Relaxation rate of a birth–death process with cooperatively repressed production

A count n = 0, 1, 2, … rises by one at rate b(n) = 0.5n(n − 1) + 50/(n² + 16) (pairwise autocatalysis + cooperatively repressed production) and falls by one at rate d(n) = n(n − 1) + 0.5 min(n, 1) (pairwise competition + service). Bound the generator's gap Δ, with no cut-off on n.

Bounds are rounded outwards (lower ones down, upper ones up), and the constant B in Hardy's inequality is rounded up. Percentages come from the printed bounds.

For any observable f, the differences f(n+1) − f(n) decay under a tridiagonal matrix whose row n is −d(n), a(n) = b(n) + d(n+1), −b(n+1). Constants drop out, so its lowest level is Δ. A positive trial vector with successive ratios v(n) gives Chen's Barta-type bound Δ ≥ inf κ(n), κ = a(n) − d(n)/v(n−1) − b(n+1)v(n).
With v = 1, κ = (n⁵ + 2n⁴ + 33n³ + 32n² + 372n + 50)/[(n² + 2n + 17)(n² + 16)] for n ≥ 1, and runs 93/136, 49/34, 2.5, 3.4375, 4.34, 5.26, …. Its least value is at n = 0, so Δ ≥ 93/136.

From π(n+1)/π(n) = b(n)/d(n+1), the equilibrium π runs 0.047, 0.297, 0.349, 0.188, 0.075, 0.028, 0.010, 0.0038, …, with median 2. Hardy's inequality gives Δ ≥ 1/(4B), where B is the largest product of a tail's probability and the resistance Σ1/(πb) between it and the median. From the unrounded π, the largest on each side are 0.3440 × 1.147 for n ≤ 1 and 0.3072 × 0.8190 for n ≥ 3. So Δ ≥ 1/(4 × 0.395) ≥ 0.632.

To force κ ≥ x, take p(n) = b(n+1)v(n) from the pivots p(n) = a(n) − x − b(n)d(n)/p(n−1). Long values of b, d and a are shown to five digits, but used unrounded:
n | b | d | a | p at x = 2.3, rounded down | at 2.31, up
0 | 3.125 | 0 | 3.625 | 1.325 | 1.315
1 | 50/17 | 0.5 | 185/34 | 2.031 | 2.013
2 | 3.5 | 2.5 | 10 | 3.391 | 3.344
3 | 5 | 6.5 | 17.5 | 5.615 | 5.472
4 | 7.5625 | 12.5 | 28.0625 | 8.927 | 8.478
5 | 460/41 | 20.5 | 3421/82 | 13.65 | 12.29
6 | 415/26 | 30.5 | 760/13 | 20.49 | 16.54
7 | 283/13 | 42.5 | 2035/26 | 30.81 | 20.03
8 | 28.625 | 56.5 | 101.125 | – | 18.08
9 | 3542/97 | 72.5 | 127.02 | – | −21.71
As p(7) ≥ b(8), continue with v = 1. Then κ(8 + j) − 2.3 ≥ (10j⁵ + 397j⁴ + 6588j³ + 56425j² + 249144j + 450820)/[10(j² + 16j + 80)(j² + 18j + 97)] ≥ 0, so Δ ≥ 2.3. The pivot −21.71 shows that a finite block has a level at or below 2.31, so Δ ≤ 2.31.

The same two tests, with x optimized:
pivots kept | tail v | Δ ≥ | Δ ≤ | width over the best upper bound | seconds
2 | 1 | 1.30 | 3.02 | 75% | 0.1
5 | 1 | 2.234 | 2.400 | 7.2% | 0.1
7 | 1 | 2.296 | 2.328 | 1.4% | 0.1
9 | 1 | 2.3055 | 2.3116 | 0.26% | 0.1
11 | 1 | 2.30694 | 2.30813 | 0.052% | 0.1
14 | 1 | 2.30721 | 2.30732 | 0.0048% | 0.1
16 | 1 | 2.30723 | 2.30726 | 0.0013% | 0.1

So 2.30723 ≤ Δ ≤ 2.30726, a width of 0.0013% of the upper bound. Hardy reaches 27% of that bound, and v = 1 reaches 30%. The test function n has ⟨b⟩/Var n ≈ 4.39/1.58, about 1.20 times that bound (uncertified).